Two-sided bounds for a Dirac particle in a charge screened by an exponential cloud

In the continuum in three dimensions (ħ = c = 1, unit mass), the radial Dirac equations are G′ + κG/r = (1 + E − V)F and F′ − κF/r = (1 − E + V)G, with V = −0.95(1/r + 0.05)e^(−0.1r). The less singular solution is taken at r = 0. Bound the lowest level above −1 for κ = −1 (1s1/2), κ = −2 (2p3/2) and κ = 1 (2p1/2). Errors are relative to the binding energy 1 − E.

Bounds are rounded outwards (lower ones down, upper ones up). Errors come from the printed numbers.

Eliminating F shows that Q = ∫[(G′ + κG/r)²/(1 + E − V) + (1 − E + V)G²] dr vanishes on an eigenfunction. Its denominator is positive for E > −1, as V ≤ 0. Completing the square with any guess y(r) for −F/G gives Q ≥ ∫(1 + y²)(L − E)G² dr, where L = V + (1 − y² + y′ − 2κy/r)/(1 + y²). So E ≥ inf L. Since Q falls as E rises, any G with Q < 0 at a trial energy under 1 puts a level below it (Talman's minimax). Averages are taken in G². From a simple start, and with coefficients from convex optimization, each step adds the term that does best and can be rounded and proved in interval arithmetic, with near ties going to the shorter formula. A few of the others, picked by rank, are compared with it, using unrounded and uncertified optima. The tables give L at a few radii, the lower bound's error, and the time to round and prove it. Errors are measured from the middle of a validated node count's interval.

Take κ = −1 (1s1/2). As V ≥ −0.95/r, E ≥ √(1 − 0.95²) ≥ 0.312 (7.4%).
1. With y = 0.724, L = V + (0.475824 + 1.448/r)/1.524176 ≥ 0.312, tightest at r = ∞.
2. Adding r/(2 + r) removes 81% of the error. That gain would be 98% as large with e^(−0.5r) and 10% with 1/(0.02 + r). With y = 0.73 − 0.037r/(2 + r), y′ + 2y/r = 1.46/r − 0.074(3 + r)/(2 + r)² and L ≥ 0.3507, tightest at r ≈ 0.30 and ∞.
3. Adding r e^(−0.5r) removes 92% of the error. That gain would be 99% as large with e^(−r) and 35% with 1/(0.2 + r). With y = 0.72395 − 0.038r/(2 + r) + 0.0183r e^(−0.5r), y′ + 2y/r = 1.4479/r − 0.076(3 + r)/(2 + r)² + 0.00915(6 − r)e^(−0.5r) and L ≥ 0.35891, tightest at r ≈ 0.70.
4. Adding r/(1 + r²) removes 48% of the error. That gain would be 88% as large with e^(−0.5r) and 13% with r/(0.2 + r). With y = 0.72395 − 0.038r/(2 + r) + 0.023r e^(−0.5r) − 0.0041r/(1 + r²), y′ + 2y/r = 1.4479/r − 0.076(3 + r)/(2 + r)² + 0.0115(6 − r)e^(−0.5r) − 0.0041(3 + r²)/(1 + r²)² and L ≥ 0.35927, tightest at r ≈ 0.25 and 1.2.
A node count gives 0.35966468 < E < 0.35966469.
step | L(0.04) | L(0.25) | L(0.69) | L(1.5) | L(3) | error | time
1 | 0.360 | 0.360 | 0.360 | 0.360 | 0.359 | 7.4% | 20 ms
2 | 0.3954 | 0.3509 | 0.3552 | 0.3651 | 0.3751 | 1.4% | 80 ms
3 | 0.35908 | 0.35909 | 0.35891 | 0.36015 | 0.36747 | 0.12% | 0.2 s
4 | 0.35955 | 0.35927 | 0.35945 | 0.35944 | 0.36522 | 0.062% | 0.4 s
G = r e^(−1.6r) has ⟨V⟩ = −1323008/898425 ≈ −1.47259 and ⟨1.6²/(1.491 − V)⟩ ≈ 0.96287, whose sum is below −0.509, so E ≤ 0.491 (21%). G = r^0.31 e^(−0.946r) has ⟨V⟩ ≈ −2.851617763 and ⟨(0.69/r + 0.946)²/(1.359674 − V)⟩ ≈ 2.211285333, whose sum is below −0.640326, so E ≤ 0.359674 (0.0015%). The Schrödinger equation gives about 0.5960, rest mass included, which these bounds exclude even without the node count.

Take κ = −2 (2p3/2). As V ≥ −0.95/r, E ≥ √(1 − (0.95/2)²) ≥ 0.8799 (62%).
1. With y = 0.253, L = V + (0.935991 + 1.012/r)/1.064009 ≥ 0.8796, tightest at r = ∞.
2. Adding r/(20 + r) removes 97% of the error. That gain would be 99% as large with e^(−0.05r). With y = 0.26 − 0.063r/(20 + r), y′ + 4y/r = 1.04/r − 0.252(25 + r)/(20 + r)² and L ≥ 0.9243, tightest at r ≈ 3.3.
3. Adding e^(−0.1r) removes 98% of the error. That gain would be 99.5% as large with r e^(−0.05r). With y = 0.36 − 0.2284r/(20 + r) − 0.10685e^(−0.1r), y′ + 4y/r = 1.44/r − 0.9136(25 + r)/(20 + r)² + 0.010685(r − 40)e^(−0.1r)/r and L ≥ 0.925844, tightest at r ≈ 2.5 and 7.2.
A node count gives 0.92587647 < E < 0.92587648.
step | L(1) | L(2.6) | L(4.5) | L(7.1) | L(10) | error | time
1 | 0.9282 | 0.9271 | 0.9261 | 0.9245 | 0.9224 | 62% | 20 ms
2 | 0.9351 | 0.9247 | 0.9249 | 0.9268 | 0.9286 | 2.1% | 60 ms
3 | 0.926231 | 0.925845 | 0.925867 | 0.925847 | 0.925932 | 0.044% | 0.2 s
G = r² e^(−0.53r) has ⟨V⟩ ≈ −0.2057984 and ⟨0.53²/(1.92646 − V)⟩ ≈ 0.1322533, whose sum is below −0.07354, so E ≤ 0.92646 (0.79%). G = r^1.75 e^(−0.466r) has ⟨V⟩ ≈ −0.207097949 and ⟨(0.25/r + 0.466)²/(1.9258792 − V)⟩ ≈ 0.132977114, whose sum is below −0.0741208, so E ≤ 0.9258792 (0.0037%).

Take κ = 1 (2p1/2).
1. With y = 0.14 − 0.76/(0.5 + r), y′ − 2y/r = −0.28/r + 3.04(1 + 3r)/(r(1 + 2r)²) and L ≥ 0.787, tightest at r ≈ 1.4.
2. Adding r/√(4 + r²) removes 86% of the error. That gain would be 94% as large with e^(−0.5r). With y = −0.32 − 0.53/(0.5 + r) + 0.497r/√(4 + r²), y′ − 2y/r = 0.64/r + 2.12(1 + 3r)/(r(1 + 2r)²) − 0.994(2 + r²)/(4 + r²)^(3/2) and L ≥ 0.8471, tightest at r ≈ 0.66 and 2.8.
3. Adding r e^(−5r) removes 36% of the error. That gain would be 94% as large with r/(0.2 + r). With y = −0.34 − 0.52/(0.5 + r) + 0.503r/√(4 + r²) − 0.334r e^(−5r), y′ − 2y/r = 0.68/r + 2.08(1 + 3r)/(r(1 + 2r)²) − 1.006(2 + r²)/(4 + r²)^(3/2) + 0.334(1 + 5r)e^(−5r) and L ≥ 0.8507, tightest at r ≈ 0.12, 0.71 and 2.6.
A node count gives 0.85697 < E < 0.85698.
step | L(0.1) | L(0.82) | L(2.1) | L(4.1) | L(7) | error | time
1 | 1.288 | 0.830 | 0.801 | 0.862 | 0.908 | 49% | 90 ms
2 | 0.9712 | 0.8490 | 0.8502 | 0.8548 | 0.8837 | 6.9% | 0.2 s
3 | 0.8511 | 0.8510 | 0.8520 | 0.8609 | 0.8913 | 4.4% | 0.4 s
G = r² e^(−0.78r) has ⟨V⟩ ≈ −0.32379 and ⟨(3/r − 0.78)²/(1.895 − V)⟩ ≈ 0.21819, whose sum is below −0.105, so E ≤ 0.895 (27%). G = r^0.56 e^(−0.385r) has ⟨V⟩ ≈ −0.606312 and ⟨(1.56/r − 0.385)²/(1.8604 − V)⟩ ≈ 0.466640, whose sum is below −0.1396, so E ≤ 0.8604 (2.4%).

Without the node counts, the best bounds above put E(−2) − E(−1) between 0.56617 and 0.56661, and E(1) − E(−2) between −0.0752 and −0.0654, which fixes the sign of this spin–orbit splitting.